Lattice gas on the triangular bilayer, with V₁, V₁′, V₂, W₁ and W₂

The infinite triangular bilayer consists of the integer points (x, y, z) with z = 0 or 1, with metric R² = x² + xy + y² + z². Each site has an occupation n = 0 or 1, and H = Σ V nᵢnⱼ + Σ W nᵢnⱼnₖ, counting each pair once, with couplings labelled by symmetry class. W₁ acts on every image of the equilateral triangle (0,0,0), (1,0,0), (0,1,0) (2 per site). W₂ acts on every image of the right triangle (0,0,0), (1,0,0), (0,0,1) (6 per site).

class | R² | example | pairs per site
1 | 1 | (0,0,0) to (1,0,0), Δz = 0 | 3
1′ | 1 | (0,0,0) to (0,0,1), Δz = ±1 | 1/2
2 | 2 | (0,0,0) to (1,0,1) | 3

Bound the least energy per site E₀ at each density θ from 0 to 1, for (V₁, V₁′, V₂, W₁, W₂) = (4, 2, −2, 2, 1), (4, 4, −1, −1, 1), (12, 11, 5, 4, 3), (12, 3, 1, −1, 3) and (5, −2, 3, 1, 1).

With spatial averages θ = ⟨n⟩, P = ⟨nᵢnⱼ⟩ and T = ⟨nᵢnⱼnₖ⟩, the energy per site is E = 3V₁P₁ + (1/2)V₁′P₁′ + 3V₂P₂ + 2W₁T₁ + 6W₂T₂. An inequality that holds in every state of a small cluster can be averaged over all the cluster's symmetry images. That makes it a linear constraint on these moments in any configuration, periodic or not. Below, a, b, c, … are the values on a cluster's sites, in order, and brackets give the classes of their pairs. Coexisting domains of two structures attain the chord between their points (θ, E). Kanamori's method proves a chord to be E₀ by writing E minus the chord as a sum of nonnegative terms.

For (4, 2, −2, 2, 1), E = 12P₁ + P₁′ − 6P₂ + 4T₁ + 6T₂. A search of periodic cells suggests these structures, with moments (θ, P₁, P₁′, P₂, T₁, T₂):
I: the empty lattice; (0, 0, 0, 0, 0, 0); E = 0
II: particles only where x − y + z ≡ 0 mod 3 (6-site cell); (1/3, 0, 0, 1/6, 0, 0); E = −1
III: particles only where y + z ≡ 0 mod 2 (4-site cell); (1/2, 1/6, 0, 1/3, 0, 0); E = 0
IV: vacancies only where x − y + z ≡ 0 mod 3 (6-site cell); (2/3, 1/3, 1/3, 1/2, 0, 1/6); E = 7/3
V: the full lattice; (1, 1, 1, 1, 1, 1); E = 17

On the triangle a (0,0,0), b (0,1,0), c (1,0,1) [ab in class 1; ac, bc in 2], the integer N = a+b−c has ⟨N⟩ = θ and ⟨N²⟩ = 3θ + 2P₁ − 4P₂, so N(N−1) ≥ 0 gives L₁ = θ + P₁ − 2P₂ ≥ 0.
Chord I–II is exact, as E + 3θ = 3L₁ + 9P₁ + P₁′ + 4T₁ + 6T₂ ≥ 0.
On the equilateral triangle a (0,0,0), b (1,0,0), c (0,1,0) [all pairs in class 1], (a+b+c−1)(a+b+c−2) ≥ 0 gives L₂ = 1 − 3θ + 3P₁ ≥ 0.
Chord II–III is exact, as E − (6θ − 3) = 3L₁ + 3L₂ + P₁′ + 4T₁ + 6T₂ ≥ 0.
On (0,0,0), (0,0,1) [in class 1′], L₃ = ⟨(1−a)(1−b)⟩ = 1 − 2θ + P₁′ ≥ 0.
On (0,0,0), (1,0,0), (0,0,1) [ab in 1; bc in 2; abc in T₂], L₄ = ⟨b(1−a)(1−c)⟩ = θ − P₁ − P₂ + T₂ ≥ 0.
Chord III–IV is exact, as E − (14θ − 7) = 6L₂ + L₃ + 6L₄ + 4T₁ ≥ 0.
On (0,0,0), (1,0,0) [in class 1], L₅ = ⟨(1−a)(1−b)⟩ = 1 − 2θ + P₁ ≥ 0.
On (0,0,0), (1,0,0), (0,1,0) [all pairs in class 1; abc in T₁], ⟨a(1−b)(1−c) + b(1−a)(1−c) + c(1−a)(1−b)⟩ = 3θ − 6P₁ + 3T₁, so L₆ = θ − 2P₁ + T₁ ≥ 0.
Chord IV–V is exact, as E − (44θ − 27) = L₃ + 6L₄ + 26L₅ + 4L₆ ≥ 0.

So at chemical potential μ the ground state has θ = 1/3 for −3 < μ < 6, θ = 1/2 for 6 < μ < 14 and θ = 2/3 for 14 < μ < 44. A linear program at fixed θ also bounds E₀, starting from the range that the one-site moment leaves each term alone (Fréchet's inequalities). The table gives its bound at the θ of II, III and IV as larger clusters are admitted, and the worst gap there, relative to the 101/27 by which IV beats a random arrangement with the same θ, which has E = 164/27.

θ | 1/3 | 1/2 | 2/3 | gap
each term alone (Fréchet) | −2 | −3 | 1/3 | 80%
plus L on ≤ 3 sites | −1 | 0 | 7/3 | 0

For (4, 4, −1, −1, 1), E = 12P₁ + 2P₁′ − 3P₂ − 2T₁ + 6T₂. The candidates are:
I: θ = 0, E = 0
II: θ = 1/3, E = −1/2
III: θ = 1/2, E = 1
IV: θ = 2/3, E = 25/6
VI: vacancies only at (0,0,0), with periods (1,1,0), (−1,2,0) (6-site cell); (5/6, 2/3, 2/3, 2/3, 1/2, 1/2); E = 28/3
V: θ = 1, E = 15

On the sites of L₆, ⟨ab(1−c) + ac(1−b) + bc(1−a)⟩ = 3P₁ − 3T₁, so L₇ = P₁ − T₁ ≥ 0.
Chord I–II is exact, as E + (3/2)θ = (3/2)L₁ + 2L₇ + (17/2)P₁ + 2P₁′ + 6T₂ ≥ 0.
On the sites of L₆, L₈ = ⟨(1−a)(1−b)(1−c)⟩ = 1 − 3θ + 3P₁ − T₁ ≥ 0.
Chord II–III is exact, as E − (9θ − 7/2) = (3/2)L₁ + (3/2)L₂ + 2L₈ + 2P₁′ + 6T₂ ≥ 0.
On the square a (0,0,0), b (1,0,0), c (0,0,1), d (1,0,1), add these lines, whose means follow the arrows:
  a + b + c + d → 4θ
  −2(ab + cd) → −4P₁
  −2(ac + bd) → −4P₁′
  −2(ad + bc) → −4P₂
  3(abc + abd + acd + bcd) → 12T₂
Over 2⁴ states the least sum is 0, so L₉ = θ − P₁ − P₁′ − P₂ + 3T₂ ≥ 0.
Chord III–IV is exact, as E − (19θ − 17/2) = (1/2)L₁ + (5/2)L₂ + 4L₃ + 2L₈ + 2L₉ ≥ 0.
On a (0,0,0), b (1,0,0), c (0,1,0), d (0,0,1), e (1,0,1), f (0,1,1) [ab, ac, bc, de, df, ef in 1; ad, be, cf in 1′; ae, af, bd, bf, cd, ce in 2], N = a+b+c+d+e+f has ⟨N⟩ = 6θ and ⟨N²⟩ = 6θ + 12P₁ + 6P₁′ + 12P₂, so (N−4)(N−5) ≥ 0 gives L₁₀ = 10 − 24θ + 6P₁ + 3P₁′ + 6P₂ ≥ 0.
Chord IV–VI is exact, as E − (31θ − 33/2) = (1/2)L₃ + 6L₄ + 9L₅ + 2L₈ + (1/2)L₁₀ ≥ 0.
On (0,0,0), (1,0,1) [in class 2], L₁₁ = ⟨(1−a)(1−b)⟩ = 1 − 2θ + P₂ ≥ 0.
Chord VI–V is exact, as E − (34θ − 19) = 2L₃ + 6L₄ + 12L₅ + 2L₈ + 3L₁₁ ≥ 0.
So θ = 1/3 for −3/2 < μ < 9, θ = 1/2 for 9 < μ < 19, θ = 2/3 for 19 < μ < 31 and θ = 5/6 for 31 < μ < 34. At θ = 1/2 the linear program's bound, with Fréchet's inequalities always kept, drops from 1 to 2/3 without L₈. No other single L matters there.

For (12, 11, 5, 4, 3), E = 36P₁ + (11/2)P₁′ + 15P₂ + 8T₁ + 18T₂. The candidates are:
I: θ = 0, E = 0
VII: particles only at (0,0,1), with periods (1,1,0), (−1,2,0) (6-site cell); (1/6, 0, 0, 0, 0, 0); E = 0
VIII: particles only where x − y ≡ 0 mod 3 (6-site cell); (1/3, 0, 1/3, 0, 0, 0); E = 11/6
III: θ = 1/2, E = 11
IV: θ = 2/3, E = 73/3
VI: θ = 5/6, E = 152/3
V: θ = 1, E = 165/2

Chord I–VII is exact, as E = 36P₁ + (11/2)P₁′ + 15P₂ + 8T₁ + 18T₂ ≥ 0.
On the sites of L₁₀, N = a+b+c+d+e+f has ⟨N⟩ = 6θ and ⟨N²⟩ = 6θ + 12P₁ + 6P₁′ + 12P₂, so (N−1)(N−2) ≥ 0 gives L₁₂ = 1 − 6θ + 6P₁ + 3P₁′ + 6P₂ ≥ 0.
Chord VII–VIII is exact, as E − (11θ − 11/6) = (11/6)L₁₂ + 25P₁ + 4P₂ + 8T₁ + 18T₂ ≥ 0.
On the sites of L₁₀, N = a+b+c+d+e+f has ⟨N⟩ = 6θ and ⟨N²⟩ = 6θ + 12P₁ + 6P₁′ + 12P₂, so (N−2)(N−3) ≥ 0 gives L₁₃ = 1 − 4θ + 2P₁ + P₁′ + 2P₂ ≥ 0.
Chord VIII–III is exact, as E − (55θ − 33/2) = 7L₂ + 4L₉ + (19/2)L₁₃ + 8T₁ + 6T₂ ≥ 0.
On the sites of L₁₀, N = a+b+c+d+e+f has ⟨N⟩ = 6θ and ⟨N²⟩ = 6θ + 12P₁ + 6P₁′ + 12P₂, so (N−3)(N−4) ≥ 0 gives L₁₄ = 2 − 6θ + 2P₁ + P₁′ + 2P₂ ≥ 0.
Chord III–IV is exact, as E − (80θ − 29) = L₁ + 6L₂ + 6L₉ + (23/2)L₁₄ + 8T₁ ≥ 0.
On (0,0,0), (1,0,0), (0,0,1) [ac in 1′; bc in 2; abc in T₂], L₁₅ = ⟨c(1−a)(1−b)⟩ = θ − P₁′ − P₂ + T₂ ≥ 0.
Chord IV–VI is exact, as E − (158θ − 81) = 7L₄ + 26L₅ + 8L₆ + (11/2)L₁₀ + 11L₁₅ ≥ 0.
Chord VI–V is exact, as E − (191θ − 217/2) = (11/2)L₃ + 18L₄ + 70L₅ + 8L₆ + 33L₁₁ ≥ 0.
So θ = 1/6 for 0 < μ < 11, θ = 1/3 for 11 < μ < 55, θ = 1/2 for 55 < μ < 80, θ = 2/3 for 80 < μ < 158 and θ = 5/6 for 158 < μ < 191.

For (12, 3, 1, −1, 3), E = 36P₁ + (3/2)P₁′ + 3P₂ − 2T₁ + 18T₂. The candidates are:
I: θ = 0, E = 0
VII: θ = 1/6, E = 0
II: θ = 1/3, E = 1/2
III: θ = 1/2, E = 7
IV: θ = 2/3, E = 17
VI: θ = 5/6, E = 35
V: θ = 1, E = 113/2

Chord I–VII is exact, as E = 2L₇ + 34P₁ + (3/2)P₁′ + 3P₂ + 18T₂ ≥ 0.
Chord VII–II is exact, as E − (3θ − 1/2) = 2L₇ + (1/2)L₁₂ + 31P₁ + 18T₂ ≥ 0.
Chord II–III is exact, as E − (39θ − 25/2) = 9L₂ + 2L₈ + (3/2)L₁₃ + 18T₂ ≥ 0.
Chord III–IV is exact, as E − (60θ − 23) = 3L₁ + 6L₂ + 2L₈ + 6L₉ + (15/2)L₁₄ ≥ 0.
Chord IV–VI is exact, as E − (108θ − 55) = 9L₃ + 9L₅ + 2L₈ + (7/2)L₁₀ + 18L₁₅ ≥ 0.
Chord VI–V is exact, as E − (129θ − 145/2) = (39/2)L₃ + 30L₅ + 2L₈ + 21L₁₁ + 18L₁₅ ≥ 0.
So θ = 1/6 for 0 < μ < 3, θ = 1/3 for 3 < μ < 39, θ = 1/2 for 39 < μ < 60, θ = 2/3 for 60 < μ < 108 and θ = 5/6 for 108 < μ < 129. At θ = 2/3 the linear program's bound drops from 17 to 49/3 without L₈. No other single L matters there.

For (5, −2, 3, 1, 1), E = 15P₁ − P₁′ + 9P₂ + 2T₁ + 6T₂. The candidates are:
I: θ = 0, E = 0
VIII: θ = 1/3, E = −1/3
IX: particles only at (0,0,0), (0,0,1), (0,1,1), with periods (1,1,0), (−1,2,0) (6-site cell); (1/2, 1/6, 1/3, 1/6, 0, 1/12); E = 25/6
X: vacancies only where x − y ≡ 0 mod 3 (6-site cell); (2/3, 1/3, 2/3, 1/3, 0, 1/3); E = 28/3
VI: θ = 5/6, E = 58/3
V: θ = 1, E = 31

Chord I–VIII is exact, as E + θ = L₁₅ + 15P₁ + 10P₂ + 2T₁ + 5T₂ ≥ 0.
On the sites of L₁, (a+b+c−1)(a+b+c−2) ≥ 0 gives L₁₆ = 1 − 3θ + P₁ + 2P₂ ≥ 0.
On the tetrahedron a (0,0,0), b (1,0,0), c (0,1,0), d (0,0,1) [ab, ac in 1; ad in 1′; abc in T₁; abd, acd in T₂], L₁₇ = ⟨abcd + a(1−b)(1−c)(1−d)⟩ = θ − 2P₁ − P₁′ + T₁ + 2T₂ ≥ 0.
Chord VIII–IX is exact, as E − (27θ − 28/3) = (23/6)L₂ + L₈ + 2L₁₃ + (5/2)L₁₆ + 3L₁₇ ≥ 0.
Chord IX–X is exact, as E − (31θ − 34/3) = (23/6)L₂ + L₈ + 2L₁₄ + (5/2)L₁₆ + 3L₁₇ ≥ 0.
Chord X–VI is exact, as E − (60θ − 92/3) = 9L₅ + 2L₆ + (5/3)L₁₀ + 5L₁₁ + 6L₁₅ ≥ 0.
Chord VI–V is exact, as E − (70θ − 39) = 5L₃ + 19L₅ + 2L₆ + 15L₁₁ + 6L₁₅ ≥ 0.
So θ = 1/3 for −1 < μ < 27, θ = 1/2 for 27 < μ < 31, θ = 2/3 for 31 < μ < 60 and θ = 5/6 for 60 < μ < 70.

The searches whose results were kept took 1 s.